Temple's bound for H₇⁶⁺ as a piece of the face-centred cubic lattice

Nuclei 1–7, each of charge 1, are fixed at (0,0,1), (0,1,0), (0,1,2), (0,2,1), (1,0,2), (2,0,1) and (2,1,2), in units of 1.5/√2. An electron in ℝ³, at distances r₁, …, r₇ from them, has H = −½Δ − 1/r₁ − … − 1/r₇ in atomic units. We enclose its ground energy E from a trial function's mean ⟨H⟩ and variance σ².

Bounds are rounded outwards (lower ones down, upper ones up), and gaps come from the printed numbers. Each basis's ⟨H⟩ and Eckart's numerator are rounded up, and ρ and Eckart's denominator down.

The point group Cs makes the sites within {1,3}, {2,4} and {6,7} equivalent. The distances, which the sums use unrounded, are
site | to 1 | to 2 | to 3 | to 4 | to 5 | to 6 | to 7 | others' charge/distance, summed | ⟨H⟩ in its 1s orbital
1 | 0 | 1.5 | 1.5 | 2.12 | 1.5 | 2.12 | 2.60 | 3.33 | −3.53
2 | 1.5 | 0 | 2.12 | 1.5 | 2.60 | 2.60 | 3 | 2.91 | −3.20
5 | 1.5 | 2.60 | 1.5 | 2.60 | 0 | 1.5 | 1.5 | 3.44 | −3.59
6 | 2.12 | 2.60 | 2.60 | 3 | 1.5 | 0 | 1.5 | 2.91 | −3.20

The ground state has no node, so the group leaves it unchanged, and all trial functions below are invariant too. If ρ is at most the next level of that symmetry, then ⟨(H−E)(H−ρ)⟩ ≥ 0, so E ≥ ⟨H⟩ − σ²/(ρ − ⟨H⟩) once ⟨H⟩ < ρ. Birman–Schwinger with N Sturmian shells on each of the 7 sites and a bounded tail certifies these floors under the first three such levels:
N | lowest | second | third | time
2 | −5.03 | −4.77 | −4.58 | 50 ms
4 | −4.29 | −3.62 | −3.26 | 80 ms
6 | −4.26 | −3.55 | −3.18 | 0.2 s
8 | −4.25 | −3.54 | −3.17 | 1.3 s
10 | −4.247 | −3.527 | −3.157 | 4.5 s
So take ρ = −3.53.

As a first trial function u, add up
e^(−0.2rᵢ²) + 9e^(−1.5rᵢ²) for i = 1,3;
3e^(−1.5rᵢ²) for i = 2,4;
e^(−0.2r₅²) + 10e^(−1.5r₅²);
4e^(−1.5rᵢ²) for i = 6,7.
With T = −½Δ and V = T − H, normalized u has ⟨T⟩ = 0.800, ⟨V⟩ = 4.837, ‖Tu‖² = 2.03, 2⟨Tu,Vu⟩ = 10.01 and ⟨V²⟩ = 25.49. So ⟨H⟩ is in [−4.038, −4.037] and σ² = ‖Hu‖² − ⟨H⟩² ≈ 2.03 − 10.01 + 25.49 − 16.30, from unrounded integrals, is at most 1.22, which gives E ≥ −4.038 − 1.22/0.507 ≥ −6.45.

Now give each site Gaussians with exponents 0.04×2.5ʲ, j = 0–31 for s, 1–10 for p, 1–6 for d and 2–4 for f, and keep their combinations of that symmetry; the interval integrals take 37 s. Temple uses the Ritz vector, and Lehmann's bound is Temple's maximized over the basis, which grows in j or in angular momentum, whichever gives the smaller σ². The split is the percentage of σ² within 0.1 of a site, from 0.1 to 1, and beyond 1 (uncertified).
basis | size | ⟨H⟩ | σ² ≤ | split | Temple | Lehmann | its gap/(−E)
s, j≤3 | 16 | −4.101 | 1.01 | 33/51/16 | −5.87 | −5.78 | 40%
s, j≤6 | 28 | −4.149 | 0.613 | 53/32/15 | −5.14 | −5.07 | 22%
s, j≤10 | 44 | −4.151 | 0.321 | 22/48/30 | −4.67 | −4.63 | 11%
sp, j≤10 | 154 | −4.240 | 0.0814 | 78/11/11 | −4.36 | −4.35 | 2.6%
sp, j≤15 | 174 | −4.2404 | 0.0244 | 27/38/35 | −4.275 | −4.272 | 0.74%
spd, j≤15 | 282 | −4.24392 | 0.00685 | 95/3/2 | −4.2536 | −4.2533 | 0.22%
spd, j≤20 | 302 | −4.24392 | 0.00101 | 67/22/11 | −4.2454 | −4.2453 | 0.033%
spd, j≤25 | 322 | −4.243924 | 0.000417 | 20/52/28 | −4.24451 | −4.24441 | 0.011%
spdf, j≤25 | 397 | −4.243947 | 0.000117 | 62/27/11 | −4.24412 | −4.24411 | 0.0038%
spdf, j≤31 | 421 | −4.2439478 | 5.37×10⁻⁵ | 17/59/24 | −4.244024 | −4.244014 | 0.0016%
In the last row Temple's bound is 5.37×10⁻⁵/0.714 ≈ 7.5×10⁻⁵ under ⟨H⟩, and beats the Sturmian floor −4.247.

Raising the top exponent from 37253 to 3.6×10⁶ divides σ² by 6.8 and lifts Temple's bound by 0.0082, while the unrounded ⟨H⟩ moves by 6×10⁻⁹. A missing cusp costs variance in proportion to (charge × ψ)² at the site. The best ψ has |ψ| = 0.41 at {1,3}, |ψ| = 0.20 at {2,4}, |ψ| = 0.45 at {5} and |ψ| = 0.20 at {6,7}, which, counting every site, predicts shares of 48%, 12%, 29% and 11% (rounded to total 100%); within 0.1 of the sites, the row spd, j≤15 has 48%, 11%, 29% and 12%.

Leaving out some of the 421 functions moves the two unrounded bounds as follows:
left out | ⟨H⟩ rises by | Lehmann falls by
j>10 | 6.2×10⁻⁶ | 0.085
exponents up to 0.1 | 9.1×10⁻⁸ | 1.2×10⁻⁶
p | 0.0021 | 0.029
d | 0.0020 | 0.012
f | 2.3×10⁻⁵ | 0.00031
those on {1,3} | 0.017 | 0.045
those on {2,4} | 0.0046 | 0.0035
those on {5} | 0.0085 | 0.014
those on {6,7} | 0.0047 | 0.0035

The second level's floor from N = 2, −4.77, is under E itself and can't serve as ρ. With ρ = −3.62 from N = 4, Temple's last gap would be 8.6×10⁻⁵ in place of 7.5×10⁻⁵. Lehmann's method with two levels under ρ = −3.16 gives E ≥ −4.243992. Its floor for the second level of this symmetry, with the second Ritz value, puts that level in [−3.52202, −3.52186], which is [0.72192, 0.72214] above E. By Eckart's inequality, at most (⟨H⟩ − E)/(ρ − E) ≤ 4.5×10⁻⁵/0.713 ≤ 6.4×10⁻⁵ of the last Ritz vector's squared norm lies outside the true state. Altogether −4.243992 ≤ E ≤ −4.2439478.